Energy bounds for the spin-½ XXZ chain with correlated random bonds

An infinite chain has spins Sₙ of length ½ (ħ = 1). A bond of type A adds SˣₙSˣₙ₊₁ + SʸₙSʸₙ₊₁ + 0.5 SᶻₙSᶻₙ₊₁ to H, and one of type B adds 0.25 (SˣₙSˣₙ₊₁ + SʸₙSʸₙ₊₁) + 0.125 SᶻₙSᶻₙ₊₁. The letters form a Markov chain: A follows A with probability 2/3, and follows B with probability 1/4. Bound the ground-state energy per site, e.

Bounds are rounded outwards (lower ones down, upper ones up). Gaps and percentages come from the printed numbers.

A and B have frequencies 3/7 and 4/7. Share each term equally among the windows of three spins that hold it. H is the sum of the windows' operators, so e is at least the mean of their lowest levels.

bonds | frequency | operator | lowest level
AA | 2/7 | 0.5 (Sˣ₁Sˣ₂ + Sʸ₁Sʸ₂) + 0.25 Sᶻ₁Sᶻ₂ + 0.5 (Sˣ₂Sˣ₃ + Sʸ₂Sʸ₃) + 0.25 Sᶻ₂Sᶻ₃ | −(1 + √33)/16 ≈ −0.4215
AB | 1/7 | 0.5 (Sˣ₁Sˣ₂ + Sʸ₁Sʸ₂) + 0.25 Sᶻ₁Sᶻ₂ + 0.125 (Sˣ₂Sˣ₃ + Sʸ₂Sʸ₃) + 0.0625 Sᶻ₂Sᶻ₃ | −0.3187
BA | 1/7 | 0.125 (Sˣ₁Sˣ₂ + Sʸ₁Sʸ₂) + 0.0625 Sᶻ₁Sᶻ₂ + 0.5 (Sˣ₂Sˣ₃ + Sʸ₂Sʸ₃) + 0.25 Sᶻ₂Sᶻ₃ | −0.3187
BB | 3/7 | 0.125 (Sˣ₁Sˣ₂ + Sʸ₁Sʸ₂) + 0.0625 Sᶻ₁Sᶻ₂ + 0.125 (Sˣ₂Sˣ₃ + Sʸ₂Sʸ₃) + 0.0625 Sᶻ₂Sᶻ₃ | −(1 + √33)/64 ≈ −0.1054

So e ≥ −0.2567.

From above, cut the chain into blocks in symmetrized ground states, so that cut bonds average to zero. For example, open blocks have ground energies −0.625 for A, −0.156 for B, −1.356 for AAA, −0.957 for AAB, −1.256 for ABA, −0.791 for ABB, −0.678 for BAB and −0.339 for BBB. Cuts chosen from left to right, each after seeing the bonds of the longest allowed block and the next bond, give e ≤ −0.193 for blocks of up to 2 spins, −0.212 for 4, −0.219 for 6, −0.223 for 8 and −0.224 for 10.

In the optimized lower bounds below, each window may pass to the next any operator on their common spins, which can beat the shares printed above. A gap is the distance to −0.224, as a fraction of |e| ≈ 0.224.

spins | words | equal shares | gap | optimized | gap | time
3 | 4 | −0.2567 | 15% | −0.2567 | 15% | 0.1 s
4 | 8 | −0.266 | 19% | −0.251 | 12% | 0.5 s
5 | 16 | −0.247 | 10% | −0.238 | 6.3% | 2 s
6 | 32 | −0.250 | 12% | −0.236 | 5.4% | 17 s

Hence −0.236 ≤ e ≤ −0.224. The lower bound comes from the optimized windows of six spins in this table, by a separate certificate that is not printed. As an uncertified estimate, a matrix-product state on a typical sample of 1500 bonds has −0.228 per site, which suggests that roughly 33% of this gap is the upper bound's.